The 3dδ level of ClH¹⁷⁺ at R = 0.8 bohr

An electron in ℝ³ has H = −½Δ − 17/r_A − 1/r_B in atomic units, with A and B fixed 0.8 apart. In ξ = (r_A+r_B)/0.8 and η = (r_B−r_A)/0.8, 3dδ has axial angular momentum m = 2, no node in ξ and no node in η. We enclose the 3dδ eigenvalue E.

Bounds are rounded outwards (lower ones down, upper ones up). Gaps and percentages come from the printed numbers, unless stated otherwise.

At R = 0 the level is the 3d state of charge 18, at −18. At large R, 3dδ becomes A's n = 3 parabolic state with n₁ = 0, n₂ = 0, at −289/18.

With E = −(25/8)p², 2r_Ar_B(H−E) splits into
X = −∂(ξ²−1)∂ + 4/(ξ²−1) + p²(ξ²−1) − 14.4ξ on ξ > 1 and Y = −∂(1−η²)∂ + 4/(1−η²) + p²(1−η²) − 12.8η on |η| < 1.
Let α be X's lowest eigenvalue, and β Y's lowest. Both grow with p, and they cancel at the p of 3dδ. So any p and λ with α ≥ λ ≥ −β prove E ≥ −(25/8)p², and the reverse inequalities prove the reverse.

For a lower bound take p = 2.35 and λ = −6.6, and put ν = 14.4/2p = 144/47 and x = 4.7(ξ−1). Expand in Laguerre functions, f = x e^(−x/2) Σ cₖLₖ⁽²⁾(x), whose squared norms go as the binomials C(k+2,2). X is the diagonal 9.4(k+3/2) − ν(ν−1) − 14.4, plus D†D with D = x d/dx + x/2 − 97/47, minus 9.4/(x+9.4). D†D is a sum of squares that link neighbouring k. The last term is −1 plus more squares, since f²x/(x+9.4) is the minimum of (f−d)² + xd²/9.4 over a second series d with coefficients dₖ. Dropping the squares that reach k ≥ 2 can only lower X + 6.6. It leaves a diagonal tail ≥ 17.7 and this form, exact in the proof and rounded here:
−1.023c₀² + 25.13c₁² + (1.064c₀ + 3c₁)² + (c₀ − d₀)² + 3(c₁ − d₁)² + 0.3191(d₀ − d₁)².
Gaussian elimination, here and below on the exact form, gives the pivots 1.32 (d₀), 0.350 (c₀), 3.07 (d₁), 7.86 (c₁). Each negative one counts an eigenvalue under λ, and with no negative pivot, α ≥ −6.6.

On series Σ (2l+1)uₗPₗ⁽²⁾(η) of associated Legendre functions, Y − 6.6 has the form Σ C(l+2,4)[(2l+1)(l²+l−19.4)uₗ² + 12.8(l+3)(uₗ−uₗ₊₁)² + 5.5225(l+3)(l+4)(uₗ−uₗ₊₂)²/(2l+3)]. Dropping the squares that reach l ≥ 8 leaves a tail ≥ 52.6 and this symmetric 6×6 band matrix:
l | diagonal | to l+1 | to l+2 | pivot
2 | 20.67 | −64 | −23.67 | 20.7
3 | 317.9 | −384 | −128.9 | 120
4 | 2254 | −1344 | −421.7 | 480
5 | 10208 | −3584 | −1071 | 3043
6 | 32636 | −8064 | – | 23389
7 | 78309 | – | – | 73748
With no negative pivot, β ≥ 6.6 and E ≥ −(25/8)(2.35)² ≥ −17.26.

For an upper bound keep every square, but set the coefficients with k ≥ 2 or l ≥ 8 to zero, which can only raise α and β. At p = 2.33, λ = −6.7 and ν = 720/233, X + 6.7 gives
−1.179c₀² + 24.42c₁² + (1.090c₀ + 3c₁)² + 3(0.09013c₁)² + (c₀ − d₀)² + 3(c₁ − d₁)² + 0.3219(d₀ − d₁)² + 1.288d₁²,
which is about −1.9 at (d₀, c₀, d₁, c₁) = (7, 9, 0, −1), so α < −6.7. Y − 6.7 gives Σ C(l+2,4)[(2l+1)(l²+l−19.5)uₗ² + 12.8(l+3)(uₗ−uₗ₊₁)² + 5.4289(l+3)(l+4)(uₗ−uₗ₊₂)²/(2l+3)], which is about −400 at (u₂, u₃, u₄, u₅, u₆, u₇) = (50, 15, 4, 1, 0, 0). So β < 6.7 and E < −16.96.

Keeping N Laguerre and L Legendre terms, and tuning p, gives these bounds on E. The spreads are the distances between the two bounds on α, and on β, at the true p.
N | L | α spread | β spread | lower | upper | gap/(−E) | time
0 | 0 | – | – | −48.8 | none | – | 6 ms
2 | 2 | 0.0002 | 10 | −33.8 | −16.0 | 104% | 9 ms
2 | 4 | 0.0002 | 0.5 | −17.65 | −17.09 | 3.3% | 10 ms
2 | 6 | 0.0002 | 0.002 | −17.1149 | −17.1127 | 0.013% | 8 ms
2 | 8 | 0.0002 | 2×10⁻⁶ | −17.11298 | −17.11278 | 0.0012% | 8 ms
3 | 8 | 2×10⁻⁶ | 2×10⁻⁶ | −17.1128278 | −17.1128236 | 2.5×10⁻⁵% | 8 ms
4 | 10 | 5×10⁻⁸ | 9×10⁻¹⁰ | −17.112824218 | −17.112824166 | 3.0×10⁻⁷% | 8 ms
The first row, with no squares, solves 6p + 7.2/p − 51.84/p² = 22.2. With long cuts but one whole group of squares omitted, the bound is −27.8 without 12.8(1−η) (62% too low), −23.4 without p²(1−η²) (37% too low), −17.96 without D†D (5.0% too low) and −17.39 without the differences of the dₖ (1.6% too low).

Uncertified, the eigenfunctions of X and Y for 3dδ have ⟨ξ⟩ = 1.762, ⟨ξ²⟩ = 3.286, ⟨η⟩ = 0.499 and ⟨η²⟩ = 0.322. So ⟨1/r_A⟩ = (5/2)(1.762 + 0.499)/(3.286 − 0.322) = 1.91, ⟨1/r_B⟩ = (5/2)(1.762 − 0.499)/(3.286 − 0.322) = 1.07. Their unrounded values give ⟨−½Δ⟩ = 16.4 and, by the virial theorem, dE/dR = 0.93.

Going through the components of 3d, cuts that reach a gap of 0.01% before rounding give:
level | ξ, η nodes | p | N | L | E
3dσ | 0, 2 | 2.4 | 3 | 9 | [−18.488, −18.487]
3dπ | 0, 1 | 2.4 | 3 | 8 | [−17.454, −17.453]
3dδ | 0, 0 | 2.3 | 2 | 7 | [−17.114, −17.112]
This proves 3dσ < 3dπ < 3dδ.